Bound states of a network with eleven attractive vertices and two leads

The wires are AB, AC, AL, BD, EH, FG, GJ, HI, IK, JL, JM of length 1; CE, EF of length 2. Half-infinite leads start at A and J. A continuous ψ has the energy ∫ψ′² + Σαψ(vertex)², with α = −2 at A, B, D, E and K; α = −1 at C, F, G, H, I and L; α = 0 at J and M. Count the levels λ = −κ² below the continuum, and bound them.

Bounds on λ and κ are rounded outwards (lower ones down, upper ones up), and for the supersolution κ coth κℓ is rounded down and κ/sinh κℓ up. Percentages and factors come from the printed bounds, and are rounded up.

For given vertex values, named after the vertices, the least energy is approached with ψ linear on the wires and nearly constant on the leads:

A² + C²/2 − D² + F²/2 + G² + H² + I² + 3J² − K² + L² + M² − 2AB − 2AC − 2AL − 2BD − CE − EF − 2EH − 2FG − 2GJ − 2HI − 2IK − 2JL − 2JM
= −(D + B)² + (B − A)² − (K + I)² + 2(I − H/2)² + (1/2)(H − 2E)² + (M − J)² + (1/2)(C − 2A − E)² − 2(A + E/2 + L/2)² − 2(E + F/4 − L/4)² + (5/8)(F − 8G/5 − L/5)² − (3/5)(G + 5J/3 + L/3)² + (11/3)(J − 2L/11)² + (17/11)L².

With five negative squares, there are exactly five negative levels.

Cutting every wire at its midpoint lowers all levels, and forcing ψ = 0 at a vertex's neighbours raises the lowest. Either way, each attractive vertex is left at the centre of a star, whose κ solves one equation.

vertex | cut star | pinned star
A | κ[1 + 3 tanh(κ/2)] = 2, κ ≤ 0.889 | unbound: Σ1/ℓ = 3 ≥ 2
B | κ[2 tanh(κ/2)] = 2, κ ≤ 1.544 | unbound: Σ1/ℓ = 2 ≥ 2
C, F | κ[tanh(κ/2) + tanh(κ)] = 1, κ ≤ 0.888 | unbound: Σ1/ℓ = 3/2 ≥ 1
D, K | κ[tanh(κ/2)] = 2, κ ≤ 2.4 | κ[coth(κ)] = 2, κ ≥ 1.91
E | κ[tanh(κ/2) + 2 tanh(κ)] = 2, κ ≤ 1.005 | unbound: Σ1/ℓ = 2 ≥ 2
G, H, I, L | κ[2 tanh(κ/2)] = 1, κ ≤ 1.044 | unbound: Σ1/ℓ = 2 ≥ 1

So −5.76 ≤ λ₁ ≤ −3.64.

For given vertex values, the least energy plus κ²∫ψ² is a quadratic form. Its matrix Q has the diagonal α + κ×(leads) + Σκ coth κℓ and the off-diagonals −κ/sinh κℓ. At κ = 2.07, (κ coth κℓ, κ/sinh κℓ) is (2.136, 0.531) for ℓ = 1; (2.071, 0.066) for ℓ = 2. Rounded down and applied to (1, 5, 1, 20, 1, 1, 1, 1, 1, 1, 4, 1, 1), Q gives

A: 6.478×1 − 0.531×(5 + 1 + 1) = 2.761
B: 2.272×5 − 0.531×(1 + 20) = 0.209
C: 3.207×1 − 0.531×1 − 0.066×1 = 2.61
D: 0.136×20 − 0.531×5 = 0.065
E: 4.278×1 − 0.066×(1 + 1) − 0.531×1 = 3.615
F: 3.207×1 − 0.066×1 − 0.531×1 = 2.61
G: 3.272×1 − 0.531×(1 + 1) = 2.21
H: 3.272×1 − 0.531×(1 + 1) = 2.21
I: 3.272×1 − 0.531×(1 + 4) = 0.617
J: 8.478×1 − 0.531×(1 + 1 + 1) = 6.885
K: 0.136×4 − 0.531×1 = 0.013
L: 3.272×1 − 0.531×(1 + 1) = 2.21
M: 2.136×1 − 0.531×1 = 1.605

Such a positive vector with no negative row (a supersolution) makes Q positive semidefinite, so λ₁ ≥ −4.2849. In general Q has one negative pivot for each level below −κ². Take the pivots from A to M.

At κ = 2.061 they are 6.45, 2.21, 3.15, 0.00032, 4.25, 3.19, 3.17, 3.19, 3.17, 8.36, 0.039, 2.82, 2.09, and at 2.06 the negative one is D's −0.00082, so −4.2478 ≤ λ₁ ≤ −4.2436.
At κ = 2.024 they are 6.31, 2.14, 3.07, −0.042, 4.14, 3.12, 3.10, 3.12, 3.10, 8.22, 0.00024, 3.11, 2.06, and at 2.023 the negative ones are D's −0.043 and K's −0.00081, so −4.0966 ≤ λ₂ ≤ −4.0925.
At κ = 0.864 they are 2.58, 0.170, 0.308, −13.5, 0.948, 1.05, 0.729, 0.479, −0.163, 5.23, 2.28, 0.149, 0.0058, and at 0.863 the negative ones are D's −14, I's −0.19 and M's −0.47, so −0.7465 ≤ λ₃ ≤ −0.7447.
At κ = 0.683 they are 2.14, −0.100, 2.14, 1.26, 0.310, 0.481, −0.483, 5.49, 1.15, 2.40, −1.73, 0.032, 0.090, and at 0.682 the negative ones are B's −0.10, G's −0.52, K's −1.7 and M's −0.20, so −0.4665 ≤ λ₄ ≤ −0.4651.
At κ = 0.588 they are 1.93, −0.238, 1.26, 0.185, −1.44, 0.936, 0.272, 1.51, 0.635, −0.436, −0.608, 22.0, 0.026, and at 0.587 the negative ones are B's −0.24, E's −1.5, J's −0.52, K's −0.90 and M's −0.0074, so −0.3458 ≤ λ₅ ≤ −0.3445.

Against those upper bounds, κ² of the deepest cut stars overstates the binding energies by at most 36%, 41%, a factor of 3.3, a factor of 2.4 and a factor of 3.2, and the supersolution, with κ set just above the numerical ground state's, overstates the first by at most 0.98%.

With R the inverse of the zero-energy form's matrix, changing one α by −1/Rᵥᵥ makes that form singular, and a level passes through zero.

vertex | α | Rᵥᵥ | the count becomes
A | −2 | −5/17 | 4 for α ≥ 7/5
B | −2 | 12/17 | 6 for α < −41/12 ≈ −3.42
C | −1 | 11/17 | 6 for α < −28/11 ≈ −2.55
D | −2 | −5/17 | 4 for α ≥ 7/5
E | −2 | −7/17 | 4 for α ≥ 3/7 ≈ 0.429
F | −1 | −5/17 | 4 for α ≥ 12/5
G | −1 | −11/17 | 4 for α ≥ 6/11 ≈ 0.545
H | −1 | 6/17 | 6 for α < −23/6 ≈ −3.83
I | −1 | 10/17 | 6 for α < −27/10 ≈ −2.70
J | 0 | 5/17 | 6 for α < −17/5
K | −2 | −7/17 | 4 for α ≥ 3/7 ≈ 0.429
L | −1 | 11/17 | 6 for α < −28/11 ≈ −2.55
M | 0 | 22/17 | 6 for α < −17/22 ≈ −0.773